Is there a gap in a qutrit chain with the moves 01 ↔ 10 and 02 ↔ 20?

Each site of an infinite chain has the states |0⟩, |1⟩, |2⟩, and H = Σhᵢ, where hᵢ acts on 2 consecutive sites as P₁ + P₂ + (1/2)P₃, with orthogonal projectors on
P₁: 2|01⟩ + |10⟩
P₂: 2|02⟩ − |20⟩
P₃: |12⟩
Bound Δ, the infimum of the positive spectrum over all finite defects and domain walls between zero-energy states.

All bounds are rounded outwards (lower ones down, upper ones up). The percentage after “at least” comes from the printed bounds, and is rounded down.

The moves conserve the counts N(1) and N(2). Up to period 3, the repeating patterns on which no term acts are 0, 1 and 2.

Upper bounds. H maps a finite defect in such patterns only to other shapes and positions of it, and any positive level among these is at least Δ (z is the Bloch phase per step, tried at ±1). A search of hundreds of defects for low levels gave these examples:
- …111 222… cannot move. On it H = 1/2.
- …000 1 000… only hops, in steps of 1. On it 5H = 5 + 2z + 2z⁻¹. At z = −1 this is 1/5.

On 3 sites, h₁+h₂ splits the strings on which it acts into connected classes:
001 010 100 (and 4 more with this spectrum): [[4,2,0], [2,5,2], [0,2,1]]/5, eigenvalues 0, 3/5, 7/5
012 102 120: [[13,4,0], [4,10,−4], [0,−4,7]]/10, characteristic polynomial (x − 1)(100x² − 200x + 59), eigenvalues (10 − √41)/10, 1, (10 + √41)/10
112 (and 3 more with this spectrum): 1/2

Lower bounds. Let εₘ be the least nonzero level of m consecutive terms with open ends. Terms more than 1 apart commute, so their products are ≥ 0, and ‖h‖ ≤ 1. Squaring the block and adding its translates, as Knabe did, then gives Δ ≥ (mεₘ − 1)/(m − 1). Gosset and Mozgunov's weights j(m + 1 − j) on the terms give (ε₇ − 1/12) at m = 7. A semidefinite program also finds a γ for which H² − γH splits into positive m-term pieces and positive distant products, so Δ ≥ γ.
m | largest matrix | εₘ ≥ | in the class of | Knabe | Gosset–Mozgunov | unknowns in the program | γ | seconds
2 | 3 | 0.3596 | 012 | none | none | 3 | 0.199999 | 0.04
3 | 6 | 0.3014 | 0012 | none | 0.00194 | – | not run | 0.02
4 | 10 | 0.2711 | 00012 | 0.0281 | 0.0846 | – | not run | 0.04
5 | 20 | 0.2532 | 000012 | 0.0665 | 0.120 | – | not run | 0.09
6 | 35 | 0.2415 | 0000012 | 0.0898 | 0.139 | – | not run | 0.2
7 | 70 | 0.2335 | 00000012 | 0.105 | 0.150 | – | not run | 0.5

A short certificate, checked exactly, is M = {h₁,h₂} + ΣᵢΣ_P aᵢ(P) g(P) Pᵢ ≥ 0, where h = Σg(P) P:
projector | g | a₁, a₂ | g − Σa
P₁, P₂ | 1 | 2/5, 2/5 | 1/5
P₃ | 1/2 | 1/4, 1/20 | 1/5
The anticommutators have total weight 1 at distance 1, as in H², and farther terms commute and have products ≥ 0. So the translates of M add up to at most H² − (1/5)H, and Δ ≥ 1/5. On each class of connected states on which a term acts, M is
001 010 100 (and 4 more with this spectrum): [[8,12,4], [12,18,6], [4,6,2]]/25, eigenvalues 0 (×2), 28/25
012 102 120: [[229,136,−32], [136,144,−88], [−32,−88,81]]/200, characteristic polynomial 8000x³ − 18160x² + 7185x − 18, eigenvalues 0.00252, 0.507, 1.76
112 (and 1 more with this spectrum): 1/40
121 (and 1 more with this spectrum): 1/8

The certificate meets the last defect's level, so Δ = 1/5 exactly. The level ε₇ exceeds Δ by at least 16%.